How much charge puts CaH²⁰⁺'s 1sσ level at −175.78125?

An electron in ℝ³ has H = −½Δ − λ(20/r_A + 1/r_B) in atomic units, with A and B fixed 0.08 apart. 1sσ is the lowest level with axial angular momentum 0. We enclose the coupling λ at which its energy is −175.78125.

Bounds are rounded outwards (lower ones down, upper ones up), and the denominator ⟨P·WP⟩ is rounded down. Gaps come from the printed bounds.

Put ξ = (r_A+r_B)/0.08, η = (r_B−r_A)/0.08 and ψ = e^(−0.75ξ)P(ξ,η). Times 2r_Ar_B, the equation becomes LP = λWP, with W = 1.68ξ + 1.52η ≥ 0.16 and
LP = −(ξ²−1)(P_ξξ − 1.5P_ξ) − 2ξ(P_ξ − 0.75P) − (1−η²)(P_ηη − 0.5625P) + 2ηP_η.
L is symmetric for the weight e^(−1.5ξ), under which ξ and η are independent, with ⟨ξ⟩ = 5/3, ⟨ξ²⟩ = 29/9, ⟨η²⟩ = 1/3, ⟨η⁴⟩ = 1/5, ⟨η⁶⟩ = 1/7, ⟨η⁸⟩ = 1/9 and ⟨η¹⁰⟩ = 1/11.

λ is the lowest eigenvalue of this problem, and Temple's bound needs a floor ρ under the second. The values of 1/λ are the eigenvalues of the attraction relative to −½Δ + 175.78125. For one charge Z they are (4/75)Z times 1 (once), 1/2, 1/3, …, from hydrogen's levels at m = 0. By Weyl's inequality, the sum's second is at most A's second plus B's first. So 1/λ₂ ≤ (16/15)(1/2) + (4/75)(1), and ρ = 75/44 will do. Adding the two top ones already gives λ ≥ 25/28.

L acts as
L(1) = 0.5625 + 1.5ξ − 0.5625η²,
L(η) = 2.5625η + 1.5ξη − 0.5625η³,
L(η²) = −2 + 6.5625η² + 1.5ξη² − 0.5625η⁴,
L(η³) = −6η + 12.5625η³ + 1.5ξη³ − 0.5625η⁵,
so P = 30 + 21η + 8η² + 2η³ has LP = 0.875 + 45ξ + 41.8125η + 31.5ξη + 35.625η² + 12ξη² + 13.3125η³ + 3ξη³ − 4.5η⁴ − 1.125η⁵ and WP = 50.4ξ + 45.6η + 35.28ξη + 31.92η² + 13.44ξη² + 12.16η³ + 3.36ξη³ + 3.04η⁴.
Then ⟨P·LP⟩/⟨P·WP⟩ ≈ 3868.123/4248.052, the mean, is between 0.91056 and 0.91057, so λ ≤ 0.91057. The residual f = LP − 0.91WP is
0.875 − 0.864ξ + 0.3165η − 0.6048ξη + 6.5778η² − 0.2304ξη² + 2.2469η³ − 0.0576ξη³ − 7.2664η⁴ − 1.125η⁵.
Averaged over η, f² is about 3.414 − 3.558ξ + 1.026ξ², and its exact coefficients give ⟨f²⟩ ≤ 0.790. The variance is at most ⟨f²/W⟩/⟨P·WP⟩, and W ≥ 0.16 puts that under 0.790/(0.16×4248.052) ≤ 0.00117. Temple's bound, mean − variance/(ρ − mean), is λ ≥ 0.91056 − 0.00117/(75/44 − 0.91057) ≥ 0.9090.

Goerisch's device recovers what W ≥ 0.16 wastes: for any polynomial w, ⟨f²/W⟩ ≤ 2⟨fw⟩ − ⟨Ww²⟩ + ⟨(f−Ww)²⟩/0.16. From 4.94 at w = 0, the best w of degrees (0,1) in ξ and η gives 4.73 (λ ≥ 0.90915), (1,2) gives 2.61 (λ ≥ 0.90978), (1,4) gives 0.976 (λ ≥ 0.91027), (2,6) gives 0.513 (λ ≥ 0.91040) and (4,8) gives 0.369 (λ ≥ 0.91045).

At w = 0, dropping any term but the 30 from 30 + 21η + 8η² + 2η³ leaves only λ ≤ 1.02 without 21η, [0.424, 0.921] without 8η² and [0.881, 0.912] without 2η³.

Lehmann's method maximizes Temple's bound over all P of given degrees in ξ and η, still with ρ = 75/44. The small w has the same degrees as P, and the large w, which the gap refers to, one more in ξ and two more in η. Each row raises whichever degree turns out to help more.
degrees | λ ≥ (small w) | λ ≥ (large w) | λ ≤ | gap/λ | time
(0,0) | none | 0.592 | 1.027 | 48% | 1 ms
(0,1) | 0.705 | 0.888 | 0.919 | 3.4% | 2 ms
(0,2) | 0.8973 | 0.9087 | 0.9109 | 0.24% | 3 ms
(0,3) | 0.90941 | 0.91036 | 0.91057 | 0.023% | 4 ms
(1,3) | 0.910298 | 0.910472 | 0.910541 | 0.0076% | 10 ms
(1,4) | 0.910431 | 0.910510 | 0.910537 | 0.0030% | 20 ms
(2,4) | 0.9105133 | 0.9105291 | 0.9105355 | 0.00070% | 40 ms
(3,4) | 0.9105286 | 0.9105333 | 0.9105353 | 0.00022% | 70 ms
(4,4) | 0.91053202 | 0.91053432 | 0.91053525 | 0.00010% | 0.1 s

By scaling, charges 20 and 1 at the distance 0.08λ have the energy (−175.78125)/λ². By the virial theorem, distance times energy falls as they part, so CaH²⁰⁺ at 0.08 has 1sσ below (−175.78125)/0.910536 ≤ −193.0.